The ⁴Q terms of g¹³ with Coulomb repulsion in a trap: a test of Hund's first rule by pair counting

13 electrons occupy the 18 states of one l = 4 shell, without spin–orbit coupling. With n_λ the number of pairs of orbital angular momentum λ,
H = 100 n₀ + 37 n₁ + 25 n₂ − 2 n₃ − 5 n₄ − 21 n₅ − 14 n₆ − 21 n₇ + 26 n₈,
scaled and rounded from Coulomb repulsion between nodeless oscillator orbitals, less its monopole part. Bound E, the lowest of the two ⁴Q terms, and compare it with the term that Hund's rules pick.

Bounds are rounded outwards (lower ones down, upper ones up), the certificate's collected terms down, and the distance to Hund's term up. Gaps and percentages come from the printed numbers.

Hund's term ⁶N occurs once and contains the determinant with m = 4, …, −4 up and m = 4, 3, 2, 1 down. That has n₀ = 4/9, n₁ = 13/3, n₂ = 20/9, n₃ ≈ 10.62, n₄ = 4, n₅ ≈ 17.57, n₆ = 52/9, n₇ ≈ 25.48 and n₈ = 68/9, so, from the unrounded numbers, E(⁶N) ≈ −569.404.

Minimizing ⟨H⟩ over mean n_λ ≥ 0, under conditions that every state obeys, bounds E from below. Of the 78 pairs, spin 3/2 makes Y = n₁ + n₃ + n₅ + n₇ = S(S + 1)/2 + 3·13·11/8 = 111/2 triplets. L = 12 fixes X = 2 n₁ + 6 n₂ + 12 n₃ + 20 n₄ + 30 n₅ + 42 n₆ + 56 n₇ + 72 n₈ at 156 + 13·11·20 = 3016. So E ≥ −1480.5, at n₅ ≈ 39.88, n₆ = 45/2 and n₇ = 203/13. The squares of the charge and spin multipoles of rank k ≤ 8 can't be negative: G_k = 13 + 2 Σ R_k n_λ ≥ 0 and G′_k = 39 + 2 (Σ_(λ odd) − 3 Σ_(λ even)) R_k n_λ ≥ 0, with the 6j symbol R_k = 9(−1)^λ{4 4 λ; 4 4 k}. The five holes form pairs too. In a channel of w = 2λ + 1 (singlet) or 3(2λ + 1) (triplet) states, reordering the operators counts h_λ = n_λ + w(1 − 2·13/18) ≥ 0 of them, so n₀ ≥ 4/9, n₁ ≥ 4, n₂ ≥ 20/9, n₃ ≥ 28/3, n₄ ≥ 4, n₅ ≥ 44/3, n₆ ≥ 52/9, n₇ ≥ 20 and n₈ ≥ 68/9. With v particles unpaired (the seniority), the quasi-spin Casimir gives n₀ = (13 − v)(7 − v)/36. Only v = 5 occurs here, so n₀ = 4/9.

Each step imposes the violated condition that raises the bound most. Only the closest runners-up are named, and bounds come from the unrounded minima.
1. G₂ = 13 + (1540 n₀ + 1309 n₁ + 883 n₂ + 334 n₃ − 230 n₄ − 665 n₅ − 791 n₆ − 392 n₇ + 784 n₈)/770 is −52.5 there. Imposing G₂ ≥ 0 gives E ≥ −827.3, at n₂ ≈ 9.05, n₃ ≈ 9.44, n₄ ≈ 13.45 and n₇ ≈ 46.06. In its place, n₈ ≥ 68/9 would give −1178.3, n₁ ≥ 4 would give −1248.5 and G′₆ (which was −25) would give −1301.4.
2. G₄ = 13 + (2002 n₀ + 1001 n₁ − 299 n₂ − 949 n₃ − 467 n₄ + 581 n₅ + 721 n₆ − 784 n₇ + 196 n₈)/1001 is −41.0 there. Imposing G₄ ≥ 0 gives E ≥ −614.9, at n₂ ≈ 15.99, n₅ = 371/15, n₆ = 23/50, n₇ = 923/30 and n₈ ≈ 6.05. In its place, n₅ ≥ 44/3 would give −708.2, n₈ ≥ 68/9 would give −738.7 and G′₇ (which was −17) would give −771.8.
3. Imposing n₀ ≥ 4/9 gives E ≥ −595.2, at n₀ = 4/9, n₂ ≈ 15.68, n₅ ≈ 23.90, n₆ ≈ 0.798, n₇ ≈ 31.60 and n₈ ≈ 5.58. In its place, G₆ (which was −27) would give −600.0.
4. G′₂ = 39 − (4620 n₀ − 1309 n₁ + 2649 n₂ − 334 n₃ − 690 n₄ + 665 n₅ − 2373 n₆ + 392 n₇ + 2352 n₈)/770 is −68.9 there. Imposing G′₂ ≥ 0 gives E ≥ −580.7, at n₀ = 4/9, n₂ ≈ 3.49, n₃ ≈ 16.24, n₅ ≈ 18.50, n₆ ≈ 8.46, n₇ ≈ 20.75 and n₈ ≈ 10.11. In its place, G₆ (which was −25) would give −581.4.
5. Imposing n₄ ≥ 4 gives E ≥ −576.7, at n₀ = 4/9, n₂ ≈ 0.342, n₃ ≈ 16.98, n₄ = 4, n₅ ≈ 20.46, n₆ = 125/22, n₇ ≈ 18.06 and n₈ ≈ 12.03. In its place, n₁ ≥ 4 would give −580.1.
6. Imposing n₁ ≥ 4 gives E ≥ −576.1, at n₀ = 4/9, n₁ = 4, n₂ ≈ 6.13, n₃ ≈ 5.87, n₄ = 4, n₅ ≈ 15.84, n₆ = 133/22, n₇ ≈ 29.79 and n₈ ≈ 5.88. In its place, G₇ (which was −9.0) would give −576.4.
7. Imposing n₈ ≥ 68/9 gives E ≥ −572.5, at n₀ = 4/9, n₁ = 4, n₂ ≈ 3.39, n₃ ≈ 6.51, n₄ ≈ 7.48, n₅ ≈ 17.54, n₆ ≈ 3.64, n₇ ≈ 27.45 and n₈ = 68/9. In its place, n₃ ≥ 28/3 would give −573.0.
8. Imposing n₃ ≥ 28/3 gives E ≥ −571.6, at n₀ = 4/9, n₁ = 4, n₂ ≈ 2.46, n₃ = 28/3, n₄ ≈ 5.65, n₅ ≈ 15.60, n₆ ≈ 6.39, n₇ ≈ 26.57 and n₈ = 68/9. In its place, n₆ ≥ 52/9 would give −571.8.
Now all 25 hold. For a certificate, subtract the conditions with rounded multipliers, collect terms, and give all 78 pairs the lowest coefficient:
H ≥ H − 20.05 G₂ − 4.967 G₄ − 46.4 h₀ − 4.146 h₁ − 1.977 h₈ − 0.3422 h₃ + 9.742 (Y − 111/2) + 0.01295 (X − 3016)
≥ −849.622 + 3.566 n₀ + 3.569 n₁ + 3.568 n₂ + 3.567 n₃ + 3.565 n₄ + 3.563 n₅ + 3.563 n₆ + 3.564 n₇ + 3.568 n₈
≥ −849.622 + 78·3.563 ≥ −571.8. The unrounded certificate, which isn't printed, proves the stronger −571.6.

The best ⁴Q vector in 4 determinants, with n_λ ≈ 0.44, 4.03, 2.22, 10.24, 4.27, 16.84, 6.84, 24.39, 8.72, gives E ≤ −527.3. Its excess of 44.5 over −571.8 comes from the certificate's terms (multiplier times value in the unrounded state), led by 20.05·1.36 for G₂ (61%), 4.967·2.86 for G₄ (32%) and 1.977·1.17 for h₈ (5%). The linear program (5 ms) leaves a gap of 105% of 42.2, that vector's distance to ⁶N. For O cubic in the fermion operators, O†O + OO† ≥ 0 has no three-body part. These T1 and T2 conditions (0.1 s) raise the bound to −548.8 (gap 51%).
So 20.6 ≤ E − E(⁶N) ≤ 42.2, with the lower bound from the run with T1 and T2, whose own certificate isn't printed. The ⁴Q terms obey Hund's first rule, though the linear program alone can't show it.

Lower and upper bounds on the lowest term of each of these types, measured from ⁶N:
term | how many | linear program | + T1, T2 | at most
⁴I | 9 | 12.4 | 28.6 | 47.8
⁴K | 8 | 10.0 | 25.9 | 53.1
⁴L | 7 | 7.3 | 22.7 | 41.5
⁴M | 6 | 4.3 | 19.2 | 37.1
⁴N | 4 | 1.0 | 16.3 | 50.0
⁴O | 3 | −1.9 | 18.1 | 30.8
⁴Q | 2 | −2.2 | 20.6 | 42.2
⁴R | 1 | −0.8 | 24.6 | 51.3
⁴T | 1 | 10.9 | 34.0 | 56.9